Building the Kantorovich potential of four electrons on 10 sites of a body-centred cubic lattice

A finite lattice model has four electrons, at most one per site. With coordinates in units of 1/√3, the sites are A (1,1,0), B (1,3,0), C (2,0,1), D (2,2,1), E (0,4,1), F (2,4,1), G (1,3,2), H (3,3,2), J (0,4,3), K (2,4,3). The Coulomb pair energy 60/r is rounded to w = 60, 52, 37, 31, 30, 26, 24, 23, 21 at squared distances r² = 1, 4/3, 8/3, 11/3, 4, 16/3, 19/3, 20/3, 8. The mean occupations are ρ = A 0.8, B 0.3, C 0.3, D 0.45, E 0.2, F 0.35, G 0.35, H 0.75, J 0.15, K 0.35. A plan is a mixture of configurations (lists of occupied sites) with these means, and V is the least mean repulsion of any plan. No quantum state with these occupations has less.

The pair energies are
   B  C  D  E  F  G  H  J  K
A 52 60 60 31 31 37 30 24 24
B    31 60 60 60 52 37 31 31
C       52 23 26 31 31 21 23
D          37 52 60 60 30 37
E             52 60 31 52 37
F                60 60 37 52
G                   52 60 60
H                      31 60
J                         52

Given any potential u on the sites, call a configuration's repulsion minus its sum of u its net energy. If c is the lowest of the 210 net energies, averaging gives V ≥ c + Σ u_i ρ_i. Start from the Fermi–Amaldi potential, 3/4 of Σ_{j≠i} w_ij ρ_j, rounded: u = A 94, B 129, C 105, D 143, E 112, F 131, G 138, H 107, J 101, K 114. The lowest is CDEK, with c = 209 − 105 − 143 − 112 − 114 = −265, so V ≥ −265 + 461.6 = 196.6.

If every lowest configuration has at most k electrons in a set S, but ρ(S) > k, raising u on S by δ gains δ(ρ(S) − k), until a fuller configuration ties. Each step scans many sets for an S with a large gain. It lists the configurations that are lowest, then one that ties with them soonest and its present net energy. A site written twice counts double, and is raised by 2δ.
1. S = ADGH has ρ = 2.35 but gets 1 from CDEK. BCGH has 2 there, at 234 − 129 − 105 − 138 − 107 = −245, so δ = 20. Now u = (114, 129, 105, 163, 112, 131, 158, 127, 101, 114), c = −285, V ≥ 223.6.
2. S = AFHK has ρ = 2.25 but gets 1 from BCGH, CDEK. ADEK has 2 there, at 226 − 114 − 163 − 112 − 114 = −277, so δ = 8. Now u = (122, 129, 105, 163, 112, 139, 158, 135, 101, 122), c = −293, V ≥ 233.6.
3. S = AH has ρ = 1.55 but gets at most 1 from ADEK, BCGH, CDEK. ADHJ has 2 there, at 235 − 122 − 163 − 135 − 101 = −286, so δ = 7. Now u = (129, 129, 105, 163, 112, 139, 158, 142, 101, 122), c = −300, V ≥ 237.45.
4. S = ACHK has ρ = 2.2 but gets 2 from ADEK, ADHJ, AEGH, BCGH. ACGH has 3 there, at 241 − 129 − 105 − 158 − 142 = −293, so δ = 7. Now u = (136, 129, 112, 163, 112, 139, 158, 149, 101, 129), c = −314, V ≥ 238.85.
5. S = ABF has ρ = 1.45 but gets 1 from ACGH, ADEK, ADHJ, AEGH, BCGH. ABGH has 2 there, at 260 − 136 − 129 − 158 − 149 = −312, so δ = 2. Now u = (138, 131, 112, 163, 112, 141, 158, 149, 101, 129), c = −316, V ≥ 239.75.
6. S = ABCDEFH has ρ = 3.15 but gets 3 from ABGH, ACGH, ADEK, ADHJ, AEGH, AFGH, AFHJ, BCGH. ADEH has 4 there, at 249 − 138 − 163 − 112 − 149 = −313, so δ = 3. Now u = (141, 134, 115, 166, 115, 144, 158, 152, 101, 129), c = −325, V ≥ 240.2.
7. S = ABCDFHK has ρ = 3.3 but gets at most 3 from ABGH, ACGH, ADEH, ADEK, ADHJ, AEGH, AFGH, AFHJ, BCGH. ADFK has 4 there, at 256 − 141 − 166 − 144 − 129 = −324, so δ = 1. Now u = (142, 135, 116, 167, 115, 145, 158, 153, 101, 130), c = −328, V ≥ 240.5.
8. S = HK has ρ = 1.1 but gets 1 from ABGH, ACGH, ADEH, ADEK, ADFK, ADHJ, AFGH, AFHJ, BCGH. AEHK has 2 there, at 213 − 142 − 115 − 153 − 130 = −327, so δ = 1. Now u = (142, 135, 116, 167, 115, 145, 158, 154, 101, 131), c = −329, V ≥ 240.6.
9. S = ABCDFHHK has ρ = 4.05 but gets at most 4 from ABGH, ACGH, ADEH, ADEK, ADFK, ADHJ, AEHK, AFGH, AFHJ, BCGH. ABHK has 5 there, at 234 − 142 − 135 − 154 − 131 = −328, so δ = 1. Now u = (143, 136, 117, 168, 115, 146, 158, 156, 101, 132), c = −333, V ≥ 240.65.

The lowest configurations can now be mixed into ρ, and such a plan attains the bound:
probability | configuration | repulsion | sum of u
0.25 | ADFK | 60 + 31 + 24 + 52 + 37 + 52 = 256 | 589
0.2 | BCGH | 31 + 52 + 37 + 31 + 31 + 52 = 234 | 567
0.15 | ADEH | 60 + 31 + 30 + 37 + 60 + 31 = 249 | 582
0.1 | ACGH | 60 + 37 + 30 + 31 + 31 + 52 = 241 | 574
0.1 | AFHJ | 31 + 30 + 24 + 60 + 37 + 31 = 213 | 546
0.05 | ABGH | 52 + 37 + 30 + 52 + 37 + 52 = 260 | 593
0.05 | ABHK | 52 + 30 + 24 + 37 + 31 + 60 = 234 | 567
0.05 | ADHJ | 60 + 30 + 24 + 60 + 30 + 31 = 235 | 568
0.05 | AEHK | 31 + 30 + 24 + 31 + 37 + 60 = 213 | 546
Hence V = 0.25·256 + 0.2·234 + 0.15·249 + 0.1·241 + 0.1·213 + 0.05·260 + 0.05·234 + 0.05·235 + 0.05·213 = 240.65, which is 66.62 below the mean field, Σ_{i<j} w_ij ρ_i ρ_j ≈ 307.27. Relative to that 66.62, the gap was 66% initially, 11% after step 2, 1.4% after step 5, 0.23% after step 7 and 0.075% after step 8.

An error in the potential leaves the bound valid, at this price:
change | a lowest configuration | change in c | change in Σ u_i ρ_i | loss
u_A + 5 | ABGH | −5 | 4 | 1
u_A − 5 | BCGH | 0 | −4 | 4
u_D + 5 | ADEH | −5 | 2.25 | 2.75
u_D − 5 | ABGH | 0 | −2.25 | 2.25
u_G + 5 | ABGH | −5 | 1.75 | 3.25
u_G − 5 | ABHK | 0 | −1.75 | 1.75
u_B + 5 | ABGH | −5 | 1.5 | 3.5
u_B − 5 | ACGH | 0 | −1.5 | 1.5